Is there a gap in a qutrit chain with the moves 01 ↔ 22, 10 ↔ 21 and 12 ↔ 20?

Each site of an infinite chain has the states |0⟩, |1⟩, |2⟩, and H = Σhᵢ, where hᵢ acts on 2 consecutive sites as P₁ + P₂ + P₃, with orthogonal projectors on
P₁: |01⟩ − 2|22⟩
P₂: |10⟩ − 2|21⟩
P₃: |12⟩ − 2|20⟩
Bound Δ, the infimum of the positive spectrum over all finite defects and domain walls between zero-energy states.

All bounds are rounded outwards (lower ones down, upper ones up). The percentage width comes from the printed bounds, as does the percentage after “at least”, which is rounded down.

Up to period 3, the repeating patterns on which no term acts are 0 and 1.

Upper bounds. H maps a finite defect in such patterns only to other shapes and positions of it, and any positive level among these is at least Δ (z is the Bloch phase per step, tried at ±1). A search of hundreds of defects for low levels gave these examples:
- …111 2 000… only hops, in steps of 1. On it 5H = 5 − 2z − 2z⁻¹. At z = 1 this is 1/5.
- …111 200021 000… reaches more than 1000 shapes. Keeping 3, 10, 40, 200, 1000 of them, always adding the narrowest neighbour (widths up to 6, 6, 6, 6, 7), and minimizing ⟨H²⟩/⟨H⟩, which ignores zero modes, gives Δ ≤ 1.72, 0.184, 0.105, 0.0426, 0.0245, the last at z = −1.

On 3 sites, h₁+h₂ splits the strings on which it acts into connected classes:
001 022: [[1,−2], [−2,4]]/5, eigenvalues 0, 1
010 021 102 212 220: [[2,−2,0,0,−2], [−2,4,0,0,0], [0,0,1,−2,0], [0,0,−2,5,−2], [−2,0,0,−2,8]]/5, characteristic polynomial x(25x² − 25x + 2)(25x² − 75x + 52), eigenvalues 0, (5 − √17)/10, (5 + √17)/10, (15 − √17)/10, (15 + √17)/10
011 100 210 221: [[1,0,0,−2], [0,1,−2,0], [0,−2,5,−2], [−2,0,−2,8]]/5, characteristic polynomial x(x − 1)(5x² − 10x + 1), eigenvalues 0, (5 − 2√5)/5, 1, (5 + 2√5)/5
012 020 110 121 201 222: [[2,−2,0,0,0,−2], [−2,4,0,0,0,0], [0,0,1,−2,0,0], [0,0,−2,5,−2,0], [0,0,0,−2,5,−2], [−2,0,0,0,−2,8]]/5, characteristic polynomial x(x − 1)(625x⁴ − 2500x³ + 3125x² − 1250x + 72), eigenvalues 0, 0.0688, 0.636, 1, 1.36, …
101 122 202 211: [[2,−2,0,−2], [−2,5,−2,0], [0,−2,4,0], [−2,0,0,4]]/5, characteristic polynomial x(x − 1)(5x² − 10x + 4), eigenvalues 0, (5 − √5)/5, 1, (5 + √5)/5
112 120 200: [[1,−2,0], [−2,5,−2], [0,−2,4]]/5, eigenvalues 0, 3/5, 7/5

Lower bounds. Let εₘ be the least nonzero level of m consecutive terms with open ends. Terms more than 1 apart commute, so their products are ≥ 0, and ‖h‖ ≤ 1. Squaring the block and adding its translates, as Knabe did, then gives Δ ≥ (mεₘ − 1)/(m − 1), which no length below makes positive. More flexibly, a semidefinite program makes Σᵢⱼhᵢhⱼ/(m − |i − j|) − γΣhᵢ/m + Y⊗1 − 1⊗Y ≥ 0 on the block, where Y acts on the excited states of m − 1 terms, within each class of strings that they connect. Over all translates Y cancels and only distant products are missing, so H² ≥ γH and Δ ≥ γ.
m | largest matrix | εₘ ≥ | in the class of | unknowns in Y | γ | seconds
2 | 6 | 0.0687 | 012 | 3 | fails (≈ −0.86) | 0.02
3 | 16 | 0.00172 | 0101 | 41 | fails (≈ −0.16) | 0.03
4 | 48 | 0.00009 | 00101 | 509 | fails (≈ −0.038) | 0.2
5 | 146 | 0.000200 | 000010 | 5566 | 0.00571 | 23

What mattered at m = 5. Each version of that inequality is limited by a worst block state (uncertified), whose products at distance 0, 1, … add up to about the best γ, in units of its energy. With Y = 0 it has 5, 18, 32, 32, 13% of its energy on successive terms, whereas Y forces equal shares.
version | % of its energy in the leading parts of h | products by distance | γ
Y = 0 | P₁: 44, P₃: 34, P₂: 22 | 1.000, −1.258, 0.052, 0.002, 0.0001 | none
no products beyond distance 1 | P₁: 50, P₂: 28, P₃: 22 | 1.000, −1.253 | none
full | P₁: 46, P₂: 28, P₃: 26 | 1.0000, −1.1680, 0.1635, 0.0081, 0.0021 | 0.00571

So 0.00571 ≤ Δ ≤ 0.0245, a width of 77% of the upper bound. The level ε₅ ≤ 0.000201, with 6, 30, 42, 19, 3% of its energy on successive terms, lies at least 96% below Δ: the ends put it inside the bulk gap.